A sum of squares for the Ising model in a tilted field on a trigonal bipyramid

Each site has a spin ½ with Pauli matrices X, Y, Z, and a string is a product of these. Enclose the lowest eigenvalue E₀ of
  (a) H = −Z₁Z₂ − Z₁Z₃ − Z₁Z₄ − Z₁Z₅ − Z₂Z₃ − Z₂Z₄ − Z₂Z₅ − Z₃Z₄ − Z₃Z₅ − 2X₁ − 2X₂ − 2X₃ − 2X₄ − 2X₅ − 2Z₁ − 2Z₂ − 2Z₃ − 2Z₄ − 2Z₅
  (b) H = −Z₁Z₂ − Z₁Z₃ − 3Z₁Z₄ − 3Z₁Z₅ − Z₂Z₃ − 3Z₂Z₄ − 3Z₂Z₅ − 3Z₃Z₄ − 3Z₃Z₅ − X₁ − X₂ − X₃ − 2X₄ − 2X₅ − Z₁ − Z₂ − Z₃ − 2Z₄ − 2Z₅

Bounds are rounded outwards (lower ones down, upper ones up). Unless stated otherwise, percentages come from the rounded numbers as printed.

(a) Giving each term its own lowest eigenvalue, E₀ ≥ −29. The aim is to write the energy as a constant plus squares A†A, whose means cannot be negative. H is unchanged by the site permutations (1 2 3), (1 2) and (4 5). Average the ground state over the group that these generate, and write ≃ between operators that then have equal means. Then H ≃ −3Z₁Z₂ − 6Z₁Z₄ − 6X₁ − 4X₄ − 6Z₁ − 4Z₄. In A†A, two strings with real coefficients leave a cross term only if they commute, and a relative factor i reverses that. Take
  A₁ = 2 − 5Z₂ + Z₃ + 2Z₄ + 2iY₂ − iZ₂Y₄
    A₁†A₁ = 39 − 20Z₂ + 4Z₃ + 8Z₄ − 10Z₂Z₃ − 20Z₂Z₄ − 20X₂ + 4Z₃Z₄ − 4Z₂X₄ ≃ 39 − 16Z₁ + 8Z₄ − 10Z₁Z₂ − 16Z₁Z₄ − 20X₁ − 4Z₁X₄
  A₂ = 10 − 6X₄ − 9Z₄ − 2iZ₂Y₄
    A₂†A₂ = 221 − 120X₄ − 180Z₄ − 24Z₂Z₄ + 36Z₂X₄ ≃ 221 − 120X₄ − 180Z₄ − 24Z₁Z₄ + 36Z₁X₄
Let W = 9A₁†A₁ + A₂†A₂, and compare it with the energy term by term:
operator | coefficient in W | in 30H
Z₁Z₂ | 9·(−10) = −90 | −90
Z₁Z₄ | 9·(−16) − 24 = −168 | −180
X₁ | 9·(−20) = −180 | −180
X₄ | −120 | −120
Z₁ | 9·(−16) = −144 | −180
Z₄ | 9·8 − 180 = −108 | −120
Z₁X₄ | 9·(−4) + 36 = 0 | 0
1 | 9·39 + 221 = 572 | 0
So 30H ≃ W − 572 − 12Z₁Z₄ − 36Z₁ − 12Z₄. As ⟨W⟩ ≥ 0 and no string's mean exceeds 1 in size, E₀ ≥ (−572 − 12 − 36 − 12)/30 = −316/15 ≥ −21.0667.

For an upper bound, take these blocks side by side (unnormalized, with Z = 1 on ↑):
  6|↑↑↑⟩ + |↑↑↓⟩ + |↑↓↑⟩ + |↓↑↑⟩ on sites 1, 2 and 3, with ⟨X₁⟩ = ⟨X₂⟩ = ⟨X₃⟩ = 4/13, ⟨Z₁⟩ = ⟨Z₂⟩ = ⟨Z₃⟩ = 37/39, ⟨Z₁Z₂⟩ = ⟨Z₁Z₃⟩ = ⟨Z₂Z₃⟩ = 35/39
  5|↑⟩ + |↓⟩ on site 4, with ⟨X₄⟩ = 5/13, ⟨Z₄⟩ = 12/13
  5|↑⟩ + |↓⟩ on site 5, with ⟨X₅⟩ = 5/13, ⟨Z₅⟩ = 12/13
A term's mean is the product of its parts' means in the blocks. This gives ⟨H⟩ = −35/39 − 35/39 − (37/39)·(12/13) − (37/39)·(12/13) − 35/39 − (37/39)·(12/13) − (37/39)·(12/13) − (37/39)·(12/13) − (37/39)·(12/13) − 2·(4/13) − 2·(4/13) − 2·(4/13) − 2·(5/13) − 2·(5/13) − 2·(37/39) − 2·(37/39) − 2·(37/39) − 2·(12/13) − 2·(12/13) = −3501/169 ≤ −20.7159.

Hence −21.0667 ≤ E₀ ≤ −20.7159, a gap of 1.7% of the trial energy's depth below the spectrum's mean (at 0). Numerically (uncertified) E₀ ≈ −20.7834, so the lower bound has 81% of the slack. Of the unrounded lower bound's slack in the ground state, in shares rounded to add up, the squares in turn hold 38%, 9%, and the leftover terms 53%.

(b) Term by term, E₀ ≥ −35. Average as before. Then H ≃ −3Z₁Z₂ − 18Z₁Z₄ − 3X₁ − 4X₄ − 3Z₁ − 4Z₄. Take
  A₁ = 6 − 6Z₃Z₅ − X₃ + iZ₃Y₅
    A₁†A₁ = 74 − 72Z₃Z₅ − 12X₃ − 12X₅ − 2Y₃Y₅ ≃ 74 − 72Z₁Z₄ − 12X₁ − 12X₄ − 2Y₁Y₄
  A₂ = 6 − 6Z₄ + 3iY₃ + 2iY₄ − 3iY₃Z₄
    A₂†A₂ = 94 − 90Z₄ − 24X₄ + 12Y₃Y₄ ≃ 94 − 90Z₄ − 24X₄ + 12Y₁Y₄
Let W = 6A₁†A₁ + A₂†A₂:
operator | in W | in 24H
Z₁Z₂ | 0 | −72
Z₁Z₄ | 6·(−72) = −432 | −432
X₁ | 6·(−12) = −72 | −72
X₄ | 6·(−12) − 24 = −96 | −96
Z₁ | 0 | −72
Z₄ | −90 | −96
Y₁Y₄ | 6·(−2) + 12 = 0 | 0
1 | 6·74 + 94 = 538 | 0
So 24H ≃ W − 538 − 72Z₁Z₂ − 72Z₁ − 6Z₄. Thus E₀ ≥ (−538 − 72 − 72 − 6)/24 = −86/3 ≥ −28.6667.

For an upper bound, take these blocks side by side:
  7|↑↑↑⟩ + |↑↑↓⟩ on sites 1, 2 and 4, with ⟨X₁⟩ = ⟨X₂⟩ = 0, ⟨Z₁⟩ = ⟨Z₂⟩ = ⟨Z₁Z₂⟩ = 1, ⟨X₄⟩ = 7/25, ⟨Z₄⟩ = ⟨Z₁Z₄⟩ = ⟨Z₂Z₄⟩ = 24/25
  7|↑↑⟩ + |↑↓⟩ on sites 3 and 5, with ⟨X₃⟩ = 0, ⟨Z₃⟩ = 1, ⟨X₅⟩ = 7/25, ⟨Z₅⟩ = ⟨Z₃Z₅⟩ = 24/25
This gives ⟨H⟩ = −1 − 1 − 3·(24/25) − 3·(24/25) − 1 − 3·(24/25) − 3·(24/25) − 3·(24/25) − 3·(24/25) − 2·(7/25) − 2·(7/25) − 1 − 1 − 1 − 2·(24/25) − 2·(24/25) = −28.24.

Hence −28.6667 ≤ E₀ ≤ −28.24, a gap of 1.5% of the trial energy's depth below the spectrum's mean (at 0). Numerically E₀ ≈ −28.5296, so the upper bound has 68% of the slack. The squares hold 22%, 33%, and the leftover terms 45%.